8 to 200 bosons with springs and a Gaussian force in one dimension

N identical bosons move in the one-dimensional continuum at zero total momentum, with H = Σpᵢ²/2m + Σv(rᵢⱼ) and
v(r) = r² + 10 exp(−(r/0.4)²).
Units are ħ = m = 1. Bound ε, the ground-state energy divided by the number of pairs N(N − 1)/2, for N = 8, 25, 80 and 200.

Bounds are rounded outwards (lower ones down, upper ones up), as are the terms that add up to them. Percentages come from the printed numbers.

H is the sum over pairs of h = ap² + v with a = 2/N, so ε is at least h's lowest level (Hall–Post). Averaging over triples or quadruples instead needs the ground state of three or four bosons with ħ²/m = 3a/2 or 2a, which Temple's inequality can enclose. A real state also has a structure factor S(q) = 1 + (N − 1)⟨exp(iq·r)⟩ ≥ 0, which the pair problem ignores. Any φ with a positive Fourier transform makes use of it: Σφ(rᵢⱼ) ≥ −Nφ(0)/2, so ε is at least the lowest level of h − φ, less φ(0)/(N − 1). For φ = Σc exp(−(r/b)²) the condition is Σcb exp(−b²q²/4) > 0, which is checked for all q. Where S is negative, φ is fitted with up to two, four and six Gaussians, and a fit is shown only if it closes a further 1% of the gap. From above, a Gaussian in which r has variance s gives ε ≤ a/4s + s + 10/√(1 + 12.5s), and a Hartree state puts every particle in one even orbital of freer shape.

N = 8. At a = 0.25, ε ≥ 2.09. Three bosons could give at most 7.96/3, but no gain was certified. Four bosons could give at most 17.76/6, but no gain was certified. The lowest level of h has S(2.81) ≈ −3.30, which no real state can have. With φ = 10.36 exp(−(r/0.71)²) − 7.35 exp(−r²), ε ≥ 2.75 − 3.01/7 ≥ 2.32 (0.1 s). With φ = 27.33 exp(−(r/0.85)²) − 37.72 exp(−(r/1.2)²) + 16.52 exp(−(r/1.7)²) − 2.51 exp(−(r/2.4)²), ε ≥ 3.27 − 3.62/7 ≥ 2.75 (0.5 s). At s = 1.22, ε ≤ 0.06 + 3.71 = 3.77, and the Hartree state gives 3.67.

N = 25. At a = 0.08, ε ≥ 1.57. Three bosons could give at most 6.42/3, but no gain was certified. Four bosons could give at most 15.40/6, but no gain was certified. The lowest level of h has S(3.14) ≈ −16.7, which no real state can have. With φ = 18 exp(−(r/0.64)²) − 12.9 exp(−(r/0.89)²), ε ≥ 2.83 − 5.1/24 ≥ 2.61 (0.2 s). With φ = 30 exp(−(r/0.76)²) − 39.5 exp(−(r/1.1)²) + 15.6 exp(−(r/1.5)²) − 1.2 exp(−(r/2.2)²), ε ≥ 3.17 − 4.9/24 ≥ 2.96 (0.5 s). At s = 1.19, ε ≤ 0.02 + 3.70 = 3.72, and the Hartree state gives 3.62.

N = 80. At a = 0.025, ε ≥ 1.25. Three bosons could give at most 5.35/3, but no gain was certified. Four bosons could give at most 13.39/6, but no gain was certified. The lowest level of h has S(3.37) ≈ −64.6, which no real state can have. With φ = 20 exp(−(r/0.59)²) − 14.2 exp(−(r/0.83)²), ε ≥ 2.93 − 5.8/79 ≥ 2.85 (0.3 s). With φ = 11.1 exp(−(r/0.54)²) + 8.2 exp(−(r/0.77)²) − 19.5 exp(−(r/1.1)²) + 6.2 exp(−(r/1.5)²), ε ≥ 3.01 − 6/79 ≥ 2.93 (0.8 s). With six Gaussians, ε ≥ 3.11 − 6.7/79 ≥ 3.02 (1.3 s). At s = 1.18, ε ≤ 0.01 + 3.70 = 3.71, and the Hartree state gives 3.60.

N = 200. At a = 0.01, ε ≥ 1.09. The lowest level of h has S(3.55) ≈ −175, which no real state can have. With φ = 23.5 exp(−(r/0.56)²) − 16.6 exp(−(r/0.79)²), ε ≥ 2.79 − 6.9/199 ≥ 2.75 (0.6 s). With φ = 6.19 exp(−(r/0.39)²) + 7.64 exp(−(r/0.56)²) − 3 exp(−(r/0.79)²) − 3.92 exp(−(r/1.1)²), ε ≥ 2.96 − 6.91/199 ≥ 2.92 (1.3 s). With six Gaussians, ε ≥ 3.16 − 6.8/199 ≥ 3.12 (1.9 s). At s = 1.18, ε ≤ 0.01 + 3.70 = 3.71, and the Hartree state gives 3.60.

Summary. The Hall–Post gap runs up to the Hartree bound, so it includes that state's own error. It is relative to the Hartree state's height above min v ≈ 0.82, and the next column gives the share of it that this step closes.
N | Hall–Post gap | φ | energy per particle
8 | 55% | 42% | [9.625, 12.85]
25 | 73% | 68% | [35.52, 43.44]
80 | 85% | 75% | [119.2, 142.2]
200 | 90% | 81% | [310.4, 358.2]